Ground-space overlaps and the gap of a spin-2 chain with a deformed double valence bond

On an infinite chain with the spin-2 states |2⟩, |1⟩, |0⟩, |−1⟩, |−2⟩, Ω has amplitudes ⋯A(s₁)A(s₂)⋯, where
A(2) = [[0,0,9], [0,0,0], [0,0,0]]
A(1) = [[0,3,0], [0,0,−3], [0,0,0]]
A(0) = [[1,0,0], [0,−3,0], [0,0,1]]
A(−1) = [[0,0,0], [−1,0,0], [0,1,0]]
A(−2) = [[0,0,0], [0,0,0], [1,0,0]]
In H = Σhᵢ, each h projects 2 adjacent sites on the kernel of their density matrix in Ω. Bound the bulk gap Δ.

All bounds are rounded outwards (lower ones down, upper ones up). Percentages come from the printed bounds.

The entries of A(s₁)A(s₂) give the 2-site states that occur in Ω:
(1,1): 9|2,−2⟩ − 3|1,−1⟩ + |0,0⟩
(1,2): 9|2,−1⟩ − 9|1,0⟩ + 3|0,1⟩
(1,3): 9|2,0⟩ − 9|1,1⟩ + 9|0,2⟩
(2,1): −3|1,−2⟩ + 3|0,−1⟩ − |−1,0⟩
(2,2): −3|1,−1⟩ + 9|0,0⟩ − 3|−1,1⟩
(2,3): −3|1,0⟩ + 9|0,1⟩ − 9|−1,2⟩
(3,1): |0,−2⟩ − |−1,−1⟩ + |−2,0⟩
(3,2): |0,−1⟩ − 3|−1,0⟩ + 3|−2,1⟩
(3,3): |0,0⟩ − 3|−1,1⟩ + 9|−2,2⟩
They span 9 of 25 dimensions. Products of length 2 span all 3×3 matrices and 3 sites have exactly 9 zero-energy states. So on any longer stretch those differ only by their end indices, and Ω is the infinite chain's only one.

Lower bounds. Let εₘ be the least nonzero level of m consecutive terms with open ends. Terms more than 1 apart commute, so their products are ≥ 0, and ‖h‖ ≤ 1. Squaring the block and adding its translates, as Knabe did, then gives Δ ≥ (mεₘ − 1)/(m − 1), which no length below makes positive. A semidefinite program also finds a γ for which H² − γH splits into positive m-term pieces and positive distant products, so Δ ≥ γ.
m | largest matrix | εₘ ≥ | unknowns in the program | γ | seconds
2 | 19 | 0.0990 | 21 | fails (≈ −0.69) | 0.04
3 | 85 | 0.1021 | 768 | 0.000904 | 0.8
4 | 381 | 0.1030 | – | not run | 0.5

The transfer map E(X) = ΣA(s)XA(s)ᵀ is [[1,9,81], [1,9,9], [1,1,1]] on X₁₁,X₂₂,X₃₃, [[−3,−9], [−1,−3]] on X₁₂,X₂₃ (likewise transposed) and 1 on X₁₃ (likewise transposed). From (x + 8)(x + 6)²x²(x − 1)²(x² − 19x + 72) = 0 its top eigenvalue is λ = (19 + √73)/2, with left eigenvector L = diag(1, 3.772, 9) and right R = diag(1, 0.4191, 0.1111). The next in modulus is −8, so the correlation length is 1.84.

Inner products of n-site ground states are entries of Eⁿ, here block by block:
E²: [[91,171,243], [19,99,171], [3,19,91]]; [[18,54], [6,18]]; 1
E³: [[505,2601,9153], [289,1233,2601], [113,289,505]]; [[−108,−324], [−36,−108]]; 1
They fix δ = ‖G_XY G_YZ − G_XYZ‖, where G projects on the zero-energy states of adjacent stretches X, Y, Z. Following Fannes, Nachtergaele and Werner, cover the chain by blocks XY of m terms, s = |X| = |Z| sites apart. Each is at least εₘ(1 − G), and those projectors add up to an operator with gap at least 1 − 2δ. Averaging over the s placements gives Δ ≥ (s/m)εₘ(1 − 2δ):
2+1+2 sites: δ ≤ 0.698, no bound
2+2+2 sites: δ ≤ 0.314, Δ ≥ (2/3)·0.1021·0.372 ≥ 0.0253
3+2+3 sites: δ ≤ 0.333, Δ ≥ (3/4)·0.1030·0.334 ≥ 0.0258
Nachtergaele's martingale method instead sorts an excitation by the leftmost site Z at which it leaves the ground space. If YZ has n sites and m terms, X is infinite and δ√n < 1, then Δ ≥ εₘ(1 − δ√n)²/m:
∞+2+1 sites: δ ≤ 0.326, δ√3 ≤ 0.565, Δ ≥ 0.0990·0.435²/2 ≥ 0.00936
∞+3+1 sites: δ ≤ 0.183, δ√4 ≤ 0.366, Δ ≥ 0.1021·0.634²/3 ≥ 0.0136
∞+4+1 sites: δ ≤ 0.101, δ√5 ≤ 0.226, Δ ≥ 0.1030·0.774²/4 ≥ 0.0154

One site has density matrix [[0.18250,0,0,0,0], [0,0.15297,0,0,0], [0,0,0.32906,0,0], [0,0,0,0.15297,0], [0,0,0,0,0.18250]]. A single mode Σₓe^(ikx)(Oₓ − ⟨O⟩)Ω is orthogonal to Ω, so Δ is at most its energy f/S, where f and S are the Fourier sums over all x of ⟨O₀†HOₓ⟩ and of the connected Cₓ = ⟨O₀†Oₓ⟩. Cₓ and S come from unrounded values. The 9 best distinct bounds from Sᶻ and the |s⟩⟨t|, with k the best multiple of π/2 or π/3 for each O:
O | ⟨O⟩ | C₀, C₁, C₂ | f | k | S | Δ ≤
Sᶻ | 0 | 1.77, −1.40, 0.811 | 0.427 − 0.427 cos k | π | 8.43 | 0.102
|2⟩⟨2| | 0.182 | 0.149, −0.0333, 0.0446 | 0.0832 − 0.00883 cos k | π | 0.396 | 0.233
|2⟩⟨1| | 0 | 0.153, 0, 0.00866 | 0.1406 + 0.01525 cos k | π | 0.1837 | 0.683
|2⟩⟨0| | 0 | 0.329, 0.0133, 0.000962 | 0.4475 − 0.09071 cos k | 0 | 0.3576 | 0.998
|1⟩⟨2| | 0 | 0.182, 0, 0.00866 | 0.2107 + 0.004403 cos k | π | 0.2132 | 0.968
|1⟩⟨1| | 0.153 | 0.130, −0.0101, 0.00621 | 0.1808 + 0.003988 cos k | π | 0.1791 | 0.988
|1⟩⟨0| | 0 | 0.329, −0.0333, 0.0219 | 0.4077 + 0.01895 cos k | π | 0.4734 | 0.822
|0⟩⟨1| | 0 | 0.153, −0.0333, 0.0219 | 0.1357 − 0.0001207 cos k | π | 0.2973 | 0.457
|0⟩⟨0| | 0.329 | 0.221, 0.0832, 0.0316 | 0.218 + 0.0262 cos k | 0 | 0.489 | 0.500
Optimizing a plane wave of one tensor that replaces the A's on 1, 2, 3 sites (36, 180, 900 parameters, 5 s) gives Δ ≤ 0.102, 0.0849, 0.0826 at k = π.

So 0.0258 ≤ Δ ≤ 0.0826, a width of 69% of the upper bound. Overlapping blocks reach 31% of the upper bound, and the martingale method 19%.